Inner projections for two electrons in a one-dimensional trap

Two electrons in ℝ have H = ½(p₁² + p₂² + r₁² + r₂²) + V in oscillator units, with V = 1/r at distance r. In effective atomic units that is ω = 1. E is the lowest level with odd relative parity (a triplet) and an unexcited centre of mass.

Bounds are rounded outwards (lower ones down, upper ones up). Gaps come from the printed numbers.

Write the state as f(r) times the free r exp(−r²/4). On f, H = 2 + K + V, and means ⟨…⟩ have the weight r² exp(−r²/2). Here Krᵏ = k rᵏ − k(k + 1) rᵏ⁻², so Kr = −2/r + r and Kr² = −6 + 2r². Its levels are 0, 2, 4, … ⟨Krᵏ⟩ = 0 and ⟨r⟩ = μ = 2√(2/π) ≈ 1.595769 give ⟨r⁻¹⟩ = (1/2)μ, ⟨r²⟩ = 3, ⟨r³⟩ = 4μ, ⟨r⁴⟩ = 15 and ⟨r⁵⟩ = 24μ.

Schwarz's inequality gives V ≥ |g⟩⟨g|/⟨g²/V⟩ for any g. Choosing g = (K − ε)f makes this weaker repulsion solvable: it lifts as many of K's levels above ε as the quadratic form G = ⟨fg⟩ + ⟨g²/V⟩ has negative directions. Try f = 1 + (1/2)r, with Kf = −1/r + (1/2)r and 1/V = r:
⟨f²⟩ = ⟨1 + r + (1/4)r²⟩ = 1 + μ + 3/4 = 7/4 + μ
⟨f Kf⟩ = ⟨−1/r − 1/2 + (1/2)r + (1/4)r²⟩ = −(1/2)μ − 1/2 + (1/2)μ + 3/4 = 1/4
⟨rf²⟩ = ⟨r + r² + (1/4)r³⟩ = μ + 3 + μ = 3 + 2μ
⟨rf Kf⟩ = ⟨−1 − (1/2)r + (1/2)r² + (1/4)r³⟩ = −1 − (1/2)μ + 3/2 + μ = 1/2 + (1/2)μ
⟨r(Kf)²⟩ = ⟨1/r − r + (1/4)r³⟩ = (1/2)μ − μ + μ = (1/2)μ.
So G ≈ 1.0479 − 5.9415ε + 6.1915ε², negative from 0.233 to 0.727. Hence E − 2 ≥ 0.726. This f has the exact cusp, so (K + V)f = 1/2 + (1/2)r, with mean 0.73132 and variance 0.00253. Temple's bound with the free level 2 is 0.729.

At ε = 0.73, one level must be lifted:
f = 1 + 0.47r − 0.017r²
g = −0.94/r − 0.628 + 0.1269r − 0.02159r²
⟨fg⟩ ≈ ⟨−0.94/r − 1.0698 − 0.15228r + 0.048729r² − 0.0123046r³ + 0.00036703r⁴⟩ ≈ −1.98966
⟨g²/V⟩ ≈ ⟨0.8836/r + 1.18064 + 0.155812r − 0.118797r² + 0.0432207r³ − 0.00547954r⁴ + 0.000466128r⁵⟩ ≈ 1.98944.
G ≈ −0.00022 < 0, so E − 2 ≥ 0.73. Bazley's projection on 1, 2, 4, 8 and 16 of K's eigenfunctions gives 0.626, 0.684, 0.709, 0.7203 and 0.7254.

Building f from the first n of 1, r, r², …, with Rayleigh–Ritz in the same, encloses E − 2. Gaps are relative to V's shift of this level, about 0.730.
n | lower | upper | gap | time
2 | 0.7291 | 0.7304 | 0.18% | 8 ms
3 | 0.730076 | 0.730126 | 0.0068% | 9 ms
4 | 0.7301180 | 0.7301212 | 0.00044% | 10 ms
6 | 0.730120936 | 0.730120956 | 2.7×10⁻⁶% | 20 ms
So 2.730120936 ≤ E ≤ 2.730120956.